Delsarte–Yudin bounds for 53 axes on ℝP³ with the Riesz repulsion 1/r⁴

N = 53 undirected axes in ℝ⁴ act as classical particles. Two at an angle θ have the distance r = sin θ. (As unit quaternions they are orientations of a rigid body, and θ is half the rotation angle.) The energy E sums 1/r⁴ over all 1378 pairs, and E₀ is its minimum.

Bounds are rounded outwards (lower ones down, upper ones up). Gaps come from the printed bounds, and shares of the gap are rounded so that they add up.

With t = cos²θ, a pair has f(t) = 1/(1 − t)². The zonal polynomials of ℝP³ are P₁ = (4t − 1)/3, P₂ = (16t² − 12t + 1)/5, P₃ = (64t³ − 80t² + 24t − 1)/7, P₄ = (256t⁴ − 448t³ + 240t² − 40t + 1)/9, P₅ = (1024t⁵ − 2304t⁴ + 1792t³ − 560t² + 60t − 1)/11, … By the addition theorem, each structure factor S_k = 1 + (2/53) Σ_pairs P_k(t) is a sum of squares. For h = Σ c_k P_k,
E = 1404.5 c₀ − 26.5 h(1) + Σ_pairs (f − h) + 26.5 Σ_(k≥1) c_k S_k,
so E₀ ≥ 1404.5 c₀ − 26.5 h(1) if h ≤ f and c₁, c₂, … ≥ 0.

Where should h touch f? The uniform moments are ⟨t^j⟩ = 1/4, 1/8, 5/64, 7/128, 21/512, … If S₁ to S_m vanished, a particle's 52 partners would have Σ t^j = 53⟨t^j⟩ − 1 = 49/4, 45/8, 201/64, 243/128, 601/512, … up to j = m. Rule m, the Gauss or Radau quadrature for these sums, puts w partners at each root t of a polynomial. As f's derivatives are nonnegative, its Hermite interpolant there is an h ≤ f. Each has c_k ≥ 0, and proves E₀ ≥ 26.5 Σ w f. The last column is the rule's own 1 + Σ w P_(m+1)(t), which no real configuration can make negative. All entries are calculated from the unrounded t and w.
m | polynomial | t (w) | f(t) | lower bound | S_(m+1)
1 | 208t − 49 | 0.236 (52) | 1.711 | 2358 | −8.8
2 | t(98t − 45) | 0 (25.32), 0.459 (26.68) | 1.000, 3.419 | 3088 | −5.1
3 | 688t² − 456t + 33 | 0.083 (36.02), 0.580 (15.98) | 1.188, 5.672 | 3536 | −2.5
4 | t(176t² − 144t + 21) | 0 (15.14), 0.190 (24.88), 0.628 (11.98) | 1.000, 1.524, 7.237 | 3702.8 | 0.44
At m = 5, 1152t³ − 880t² + 96t + 3 has a root outside (0, 1). Rule 4 has S₆ = 5.3, S₇ = −2.2, S₈ = 1.1, S₉ = 1.0, S₁₀ = 1.3.

For an explicit h of degree 4, round the nodes to 0, 0.19, 0.19, 0.63, 0.63 (doubled where h is tangent). Calculated unrounded and shown to 4 decimals, f's divided differences are
order 0: 1, 1.5242, 1.5242, 7.3046, 7.3046
order 1: 2.7587, 3.7634, 13.1374, 39.4843
order 2: 5.2875, 21.3046, 59.8795
order 3: 25.4239, 87.6702
order 4: 98.8035
h = 1 + 2.7587t + 5.2875t(t − 0.19) + 25.4239t(t − 0.19)² + 98.8035t(t − 0.19)²(t − 0.63)
= 1 + 0.4248t + 22.8468t² − 74.3676t³ + 98.8035t⁴
= 3.5554 + 14.216 P₁ + 16.6849 P₂ + 10.7777 P₃ + 3.4736 P₄.
Here f − h = t(t − 0.19)²(t − 0.63)² f⁽⁵⁾(ξ)/120 ≥ 0, h(1) = 48.708 and E₀ ≥ 3702.

Rule 4 violates S₇ ≥ 0. Linear programs go further, with h ≤ f proved in interval arithmetic.
degree | k > 4 held at S_k ≈ 0 | nearest shells t (w) with w ≥ 0.01, uncertified | lower bound | next S_k ≤ −0.002 (k ≤ 18) | seconds
7 | 7 | 0.016 (18.76), 0.214 (21.7), 0.633 (11.55) | 3714.7 | S₈ = −1.2 | 0.04
8 | 7, 8 | 0.088 (12.93), 0.248 (16.03), 0.636 (11.2) | 3722.4 | S₁₁ = −0.070 | 0.06
11 | 7, 8, 11 | 0.09 (12.86), 0.249 (15.94), 0.636 (11.19) | 3722.5 | – | 0.06

The best of 1000 numerical descents has, numerically, 6 kinds of site (12 + 12 + 12 + 8 + 6 + 3), with t from 0 to 0.679. Its verified energy gives 3722.5 ≤ E₀ ≤ 3751.4. Relative to the upper bound, the gap is 37% at degree 1, 18% at 2, 5.7% at 3, 1.3% at 4, 0.98% at 7, 0.77% at 8 and 0.77% at 11.

Of the remaining gap of 28.9, Σ (f − h) supplies 51.9% (all shares are uncertified, and from unrounded values). Here the trial's pairs are assigned to the relaxed optimum's nearest shell in t:
r | partners, relaxed | partners, trial | share of gap
0.603 | 11.2 | 11.09 | 41.2%
0.867 | 15.9 | 15.51 | 10.3%
0.954 | 12.9 | 12.45 | 0.3%
1.000 | 12.0 | 12.94 | 0.1%
The S_k supply 48.1%. Forbidding P_k at degree 11 adds the last column to the relative gap. A 0 means zero within the solvers' tolerance.
k | c_k | relaxed S_k | trial S_k | share of gap | loss
1 | 14.2 | 0 | 0.0031 | 4.1% | 59%
2 | 16.5 | 0 | 0.0046 | 6.9% | 33%
3 | 10.7 | 0 | 0.0093 | 9.1% | 15%
4 | 3.48 | 0 | 0.023 | 7.2% | 4.5%
5 | 0 | 0.95 | 1.1 | 0% | 0
6 | 0 | 3.6 | 3.1 | 0% | 0
7 | 0.550 | 0 | 0.19 | 9.4% | 0.52%
8 | 0.324 | 0 | 0.31 | 9.2% | 0.21%
9 | 0 | 0.38 | 0.56 | 0% | 0
10 | 0 | 2.9 | 1.9 | 0% | 0
11 | 0.0257 | 0 | 0.93 | 2.2% | 0.0012%

No slack term can exceed the gap, so a ground state has every r ≥ 0.36 (by interval bounds on the last f − h; the trial's least is 0.566) and S₁ ≤ 28.9/(26.5c₁) ≤ 0.077.